Relaxation rate of a birth–death process with mate-limited reproduction

A count n = 0, 1, 2, … rises by one at rate b(n) = 50/(n² + 36) + n²/(n + 6) (cooperatively repressed production + mate-limited reproduction) and falls by one at rate d(n) = 2n (decay). Bound the generator's gap Δ, with no cut-off on n.

Bounds are rounded outwards (lower ones down, upper ones up). Percentages come from the printed bounds.

For any observable f, the differences f(n+1) − f(n) decay under a tridiagonal matrix whose row n is −d(n), a(n) = b(n) + d(n+1), −b(n+1). Constants drop out, so its lowest level is Δ. A positive trial vector with successive ratios v(n) gives Chen's Barta-type bound Δ ≥ inf κ(n), κ = a(n) − d(n)/v(n−1) − b(n+1)v(n).
With v = 1, κ = (n⁶ + 15n⁵ + 177n⁴ + 1277n³ + 9312n² + 27782n + 105996)/[(n + 7)(n + 6)(n² + 36)(n² + 2n + 37)], and runs 1.89, 1.74, 59/36, 1.55, 1.47, 1.40, …. Its infimum is the limit n → ∞, so Δ ≥ 1.
With v = 11/10, κ = (9n⁷ + 300n⁶ + 3348n⁵ + 33452n⁴ + 208441n³ + 1255890n² + 3722272n + 10740048)/[110(n + 7)(n + 6)(n² + 36)(n² + 2n + 37)], and runs 1.745, 1.751, 1.791, 1.839, 1.887, 1.938, …. Its least value is at n = 0, so Δ ≥ 1.74.

From π(n+1)/π(n) = b(n)/d(n+1), the equilibrium π runs 0.486, 0.338, 0.126, 0.037, 0.0097, 0.0025, …, with median 1. Hardy's inequality gives Δ ≥ 1/(4B), where B is the largest product of a tail's probability and the resistance Σ1/(πb) between it and the median. From the unrounded π, the largest on each side are 1/b(0) = 18/25 for n = 0 and 0.176 × 1.98 for n ≥ 2. So Δ ≥ 1/(4 × 0.72) ≥ 0.347.

To force κ ≥ x, take p(n) = b(n+1)v(n) from the pivots p(n) = a(n) − x − b(n)d(n)/p(n−1). Long values of b, d and a are shown to five digits, but used unrounded:
n | b | d | a | p at x = 1.76, rounded down | at 1.78, up
0 | 25/18 | 0 | 61/18 | 1.62 | 1.61
1 | 387/259 | 2 | 1423/259 | 1.88 | 1.86
2 | 1.75 | 4 | 7.75 | 2.26 | 2.21
3 | 19/9 | 6 | 91/9 | 2.74 | 2.6
4 | 333/130 | 8 | 1633/130 | 3.32 | 2.9
5 | 2075/671 | 10 | 15.092 | 4.01 | 2.65
6 | 133/36 | 12 | 637/36 | 4.87 | −0.815
7 | 963/221 | 14 | 4499/221 | 6.07 | –
8 | 71/14 | 16 | 323/14 | 7.94 | –
9 | 3409/585 | 18 | 25.827 | – | –
As p(8) ≥ (4/3)b(9), continue with v = 4/3. Then κ(9 + j) − 1.76 ≥ (25j⁷ + 2086j⁶ + 73884j⁵ + 1463466j⁴ + 17635671j³ + 129957660j² + 544463112j + 998916480)/[150(j + 16)(j + 15)(j² + 20j + 136)(j² + 18j + 117)] ≥ 0, so Δ ≥ 1.76. The pivot −0.815 shows that a finite block has a level at or below 1.78, so Δ ≤ 1.78.

The same two tests, with x optimized:
pivots kept | tail v | Δ ≥ | Δ ≤ | width over the best upper bound | seconds
2 | 11/10 | 1.747 | 2.42 | 38% | 0.2
4 | 11/10 | 1.7628 | 1.89 | 7.2% | 0.2
6 | 11/10 | 1.7678 | 1.790 | 1.3% | 0.2
8 | 11/10 | 1.76894 | 1.7726 | 0.21% | 0.2
10 | 11/10 | 1.76914 | 1.76975 | 0.034% | 0.2
12 | 21/20 | 1.76919 | 1.76929 | 0.0057% | 0.2
14 | 21/20 | 1.76919 | 1.76921 | 0.0011% | 0.2

So 1.76919 ≤ Δ ≤ 1.76921, a width of 0.0011% of the upper bound. Hardy reaches 20% of that bound, and v = 11/10 reaches 98%. The test function n has ⟨b⟩/Var n ≈ 1.51/0.854, about 1.00 times that bound (uncertified).